Lowest level of a quantum-well structure with 100 meV barriers

In this cross-section the outer rectangles reach to infinity. The inner columns are 8, 4 and 6 nm wide, and the inner rows, from the top, 3 and 6 nm high.

  1   [2]   3    4    5
  6   [7]  [8]  [9]  10
 11  [12] [13] [14] [15]
 16   17  [18]  19   20

Brackets mark the well material, with V = 0 and effective mass m = 0.06. Elsewhere V = 100 meV and m = 0.067. Bound the lowest level E of −∇·c∇ + V in the plane, where c = (38.1/m) meV·nm², and its binding energy below the continuum of the quantum wells. Where is the coarse lower bound's slack?

Bounds, including those on the binding energy, are rounded outwards (lower ones down, upper ones up). Gaps and binding energies come from the printed bounds.

In meV and nm, c = 635.0 in the well and 568.7 outside. Motion along any one column or row costs at least that line's one-dimensional lowest level ε.

line | well widths | ε ≥
column 1, 6, 11, 16 | no well | 100
column 2, 7, 12, 17 | unbounded | 0
column 3, 8, 13, 18 | unbounded | 0
column 4, 9, 14, 19 | 9 nm | 29.5
column 5, 10, 15, 20 | 6 nm | 45.4
row 1, 2, 3, 4, 5 | 8 nm | 33.8
row 6, 7, 8, 9, 10 | 18 nm | 11.4
row 11, 12, 13, 14, 15 | unbounded | 0
row 16, 17, 18, 19, 20 | 4 nm | 62.8

The outermost lines put the continuum's edge between 33.8493 and 33.8494. With ε as the potential along the other axis, and the smaller c throughout, the adiabatic bound is E ≥ 15.2 by columns and 22.5 by rows. Hard walls around an 18×9 nm rectangle give E ≤ 635.0×5π²/324 ≤ 96.8, too high to show binding.

Hersch's method gives each shared border its own number p, and adds p∫ψ² over that border to the energy on one side and −p∫ψ² on the other, which changes nothing in total. Each rectangle then separates into intervals with these Robin coefficients at their ends (c∂ψ/∂n + pψ = 0), and E is at least the lowest rectangle's level. The table gives each interval's two coefficients and its ground state, with rounded constants and coordinates measured within the rectangle, and adds up the exact levels, each rounded down.

rectangle | x ends: ground state | y ends: ground state | level ≥
1 | (open, −198): exp(0.348x) | (−20, open): exp(−0.0352y) | 100 − 69.0 − 0.8 = 30.2
2 | (198, 156): cos(0.223x − 0.95) | (−38, open): exp(−0.0598y) | 31.5 − 2.3 = 29.2
3 | (−156, 74): cosh(0.295(4−x) + 0.47) | (−110, open): exp(−0.193y) | 100 − 49.6 − 21.3 = 29.1
4 | (−74, 124): sinh(0.108(6−x) + 0.54) | (−190, open): exp(−0.334y) | 100 − 6.7 − 63.5 = 29.8
5 | (−124, open): exp(−0.218x) | (−156, open): exp(−0.274y) | 100 − 27.1 − 42.8 = 30.1
6 | (open, −216): exp(0.380x) | (16, 20): cos(0.144y − 0.19) | 100 − 82.1 + 11.8 = 29.7
7 | (216, 22): sin(0.166x + 0.45) | (0, 38): cos(0.137y) | 17.3 + 11.9 = 29.2
8 | (−22, 52): cos(0.0919x + 0.36) | (−18, 110): cos(0.194y + 0.14) | 5.3 + 23.9 = 29.2
9 | (−52, 138): sin(0.0612(6−x) + 0.27) | (−48, 190): cos(0.206y + 0.35) | 2.3 + 26.8 = 29.1
10 | (−138, open): exp(−0.243x) | (−146, 156): sinh(0.252(3−y) + 1.6) | 100 − 33.5 − 36.2 = 30.3
11 | (open, −216): exp(0.380x) | (154, −16): sin(0.147y + 0.50) | 100 − 82.1 + 12.3 = 30.2
12 | (216, −10): sin(0.135x + 0.38) | (170, 0): cos(0.168(6−y)) | 11.5 + 17.9 = 29.4
13 | (10, 40): cos(0.137x − 0.11) | (114, 18): cos(0.166y − 0.83) | 11.8 + 17.4 = 29.2
14 | (−40, 94): sin(0.0643(6−x) + 0.41) | (158, 48): cos(0.205y − 0.88) | 2.6 + 26.8 = 29.4
15 | (−94, open): exp(−0.148x) | (190, 146): cos(0.262y − 0.85) | −14.0 + 43.5 = 29.5
16 | (open, −128): exp(0.225x) | (open, −154): exp(0.271y) | 100 − 28.9 − 41.8 = 29.3
17 | (128, −106): sinh(0.184x + 1.2) | (open, −170): exp(0.299y) | 100 − 19.4 − 50.9 = 29.7
18 | (106, 118): cos(0.280x − 0.54) | (open, −114): exp(0.180y) | 49.9 − 20.5 = 29.4
19 | (−118, 64): cosh(0.217(6−x) + 0.57) | (open, −158): exp(0.278y) | 100 − 26.9 − 43.9 = 29.2
20 | (−64, open): exp(−0.113x) | (open, −190): exp(0.334y) | 100 − 7.3 − 63.5 = 29.2

Hence E ≥ 29.1, set by rectangles 3 and 9. Subdividing tightens this. Each row below uses the optimal p on its grid for the lower bound, and Rayleigh–Ritz with piecewise biquadratic functions for the upper one. Those end in exponential tails.

parts per inner side | per open side | numbers p | lower | upper | gap/binding | time
1 | 1 | 31 | 29.40 | 31.90 | 68% | 10 ms
2 | 2 | 142 | 29.95 | 30.59 | 17% | 30 ms
4 | 4 | 604 | 30.139 | 30.212 | 2.0% | 70 ms
8 | 8 | 2488 | 30.176 | 30.191 | 0.41% | 0.4 s
16 | 17 | 10676 | 30.1862 | 30.1894 | 0.087% | 1.9 s

It binds by 3.6599 to 3.6632 meV (the table divides by the first), where the adiabatic bound allows 11.4 and the certificate 4.8.

With undivided rectangles, the best p makes all 20 levels equal, and their Lagrange multipliers act as probabilities. On the best trial state the 20 inequalities have a total slack of 30.1894 − 29.40 ≈ 0.79. The shares, uncertified, are:

rectangle | multiplier | trial probability | slack
2 | 26.1% | 23.4% | 22.5%
12 | 15.4% | 16.8% | 6.0%
13 | 12.0% | 12.4% | 2.3%
7 | 10.2% | 11.0% | 7.3%
14 | 9.9% | 9.9% | 1.5%
8 | 5.7% | 5.4% | 5.9%
9 | 3.7% | 3.6% | 0.8%
3 | 3.3% | 3.5% | 29.3%
18 | 3.2% | 2.9% | 3.0%
15 | 2.6% | 2.6% | 1.3%
17 | 1.6% | 1.9% | 7.2%
1 | 2.0% | 1.7% | 0.9%
19 | 1.4% | 1.5% | 3.9%
4 | 0.9% | 1.1% | 5.6%
11 | 0.6% | 0.7% | 0.1%
6 | 0.4% | 0.5% | 0.1%
10 | 0.5% | 0.5% | 1.5%
the other three together | 0.5% | 0.6% | 0.8%